Rydberg blockade on a 20-site fragment of the face-centred cubic lattice, at detuning Δ = 2

Among 20 atoms, the blockaded pairs are 1–2, 1–3, 2–4, 3–5, 4–6, 4–7, 5–8, 5–9, 6–12, 7–10, 7–11, 7–13, 8–10, 8–11, 8–14, 9–15, 10–11, 10–13, 10–14, 11–13, 11–14, 12–16, 13–16, 14–17, 15–17, 16–18, 17–19, 18–20, 19–20. No such pair may be doubly excited. In units of half the Rabi frequency, H = −Σ σˣᵢ − Δk on the allowed configurations, where k counts excited atoms and Δ = 2. Bound the lowest energy E₀.

Bounds, including those on Hψ/ψ, ⟨k⟩ and the cliques' levels, are rounded outwards (lower ones down, upper ones up) unless marked ≈. Widths come from the printed bounds.

Keeping the blockade only inside the cliques {1,3}, {2,4}, {5,8}, {6,12}, {7,10,11,13}, {9,15}, {14,17}, {16,18}, {19,20} enlarges the space, which can only lower the energy. Each clique is then a superatom whose drive grows as √size, with lowest level −(2 + √(4 + 4×4))/2 > −3.237 and −(2 + √(4 + 4×2))/2 > −2.733, so E₀ ≥ −3.237 − 8×2.733 = −25.101.

Off-diagonal elements are ≤ 0, so E₀ ≥ min Hψ/ψ for any ψ > 0 (Barta). The N(k) configurations with k excitations leave at most F(k) atoms free to be excited. Take ψ = 1.25ᵏ. Then Hψ/ψ (last column) is lowest for an excited set that leaves the most free:
k | N | such a set | its free atoms | F | −k/1.25 − 2k − 1.25F ≥
0 | 1 | {} | {1…20} | 20 | −25
1 | 20 | {1} | {4…20} | 17 | −24.05
2 | 161 | {2,3} | {6…20} | 15 | −24.35
3 | 676 | {2,3,6} | {7…11,13…20} | 13 | −24.65
4 | 1598 | {2,3,6,9} | {7,8,10,11,13,14,16…20} | 11 | −24.95
5 | 2136 | {1,4,12,18,19} | {5,8,9,10,11,13,14,15} | 8 | −24
6 | 1537 | {1,4,12,15,18,19} | {5,8,10,11,13,14} | 6 | −24.3
7 | 534 | {1,4,5,12,15,18,19} | {10,11,13,14} | 4 | −24.6
8 | 76 | {1,4,5,12,13,14,15,18} | {19} | 1 | −23.65
9 | 2 | {1,4,5,12,13,14,15,18,19} | {} | 0 | −25.2
So this ψ gives E₀ ≥ −25.20. From above, ψ = 1.8ᵏ weights the rows by N×3.24ᵏ, mostly k = 4 (3.1%), k = 5 (13.3%), k = 6 (31.0%), k = 7 (34.8%), k = 8 (16.1%) and k = 9 (1.4%). The unrounded weights give ⟨k⟩ ≥ 6.503, so E₀ ≤ −(2 + 2/1.8)⟨k⟩ ≤ −20.23.

Now let ψ be any function of k. Barta gives E₀ ≥ −24.28 if every ratio r(k) = ψ(k+1)/ψ(k) has F(k)r(k) ≤ 24.28 − 2k − k/r(k−1). Rounding each down:
  r(0) = 24.28/20 → 1.214
  r(1) = (24.28 − 2 − 1/1.214)/17 → 1.2621
  r(2) = (24.28 − 4 − 2/1.2621)/15 → 1.2463
  r(3) = (24.28 − 6 − 3/1.2463)/13 → 1.2209
  r(4) = (24.28 − 8 − 4/1.2209)/11 → 1.1821
  r(5) = (24.28 − 10 − 5/1.1821)/8 → 1.2562
  r(6) = (24.28 − 12 − 6/1.2562)/6 → 1.2506
  r(7) = (24.28 − 14 − 7/1.2506)/4 → 1.1706
  r(8) = (24.28 − 16 − 8/1.1706)/1 → 1.4458
and finally 24.28 − 18 − 9/1.4458 ≈ 0.055 ≥ 0. This is a tridiagonal eigenproblem with squared off-diagonals (k+1)F(k) = 20, 34, 45, 52, 55, 48, 42, 32, 9. Rayleigh's upper bound replaces F(k) by its mean (k+1)N(k+1)/N(k), giving 20, 2²×161/20 ≈ 32.2, 3²×676/161 ≈ 37.8, 4²×1598/676 ≈ 37.8, 5²×2136/1598 ≈ 33.4, 6²×1537/2136 ≈ 25.9, 7²×534/1537 ≈ 17.0, 8²×76/534 ≈ 9.11, 9²×2/76 ≈ 2.13.

Or each excited atom brings its own factor:
atoms | neighbours | factor | true occupation ≈
1, 20 | 1: {2,3} | 1.35 | 0.41
2, 3, 18, 19 | 2: {1,4} | 1.35 | 0.43
6, 9, 12, 15 | 6: {4,12} | 1.35 | 0.42
4, 5, 16, 17 | 4: {2,6,7} | 1.35 | 0.41
7, 8, 13, 14 | 7: {4,10,11,13} | 1.32 | 0.41
10, 11 | 10: {7,8,11,13,14} | 0.28 | 0.004
Of the 6741 configurations, none is worse than the first of these three:
  {1,4,5,10,12,15,18,19} excited, none free: −16 − 7/1.35 − 1/0.28 ≥ −24.757
  none excited, all free: −14×1.35 − 4×1.32 − 2×0.28 ≥ −24.740
  {1,4,5,12,13,14,15,18,19} excited, none free: −18 − 7/1.35 − 2/1.32 ≥ −24.701
So E₀ ≥ −24.757, against −25.20 with one factor.

Barta's and Rayleigh's bounds, each optimized separately, with parameters counted after symmetry and widths relative to the 3.8158 that driving provably gains below −18:
  ψ(k), from the two tridiagonal eigenvalues (9 parameters): [−24.2770, −20.3768], 102%
  a factor per excited atom (6 parameters): [−24.7109, −20.8252], 102%
  × a function of k (14 parameters): [−23.3361, −20.8300], 66%
  × a factor per free atom (20 parameters, 0.2 s): [−22.2596, −21.3794], 23%
  × second-neighbour pair factors (25 parameters, 0.2 s): [−22.1376, −21.4768], 17%
  eigenvector (all 6741 configurations): [−21.8159, −21.8158]

With 25 parameters, the ψ found by minimizing ⟨H⟩ has min Hψ/ψ ≈ −29.76, while Barta's best ψ has ⟨H⟩ ≈ −21.13.

Elsewhere ψ(k) gives [−4.36, −4.17] at Δ = −4, [−13.08, −10.85] at Δ = 0 and [−180.46, −180.10] at Δ = 20. For large Δ the ends approach −9Δ − 9/Δ and −9Δ − 2.13/Δ.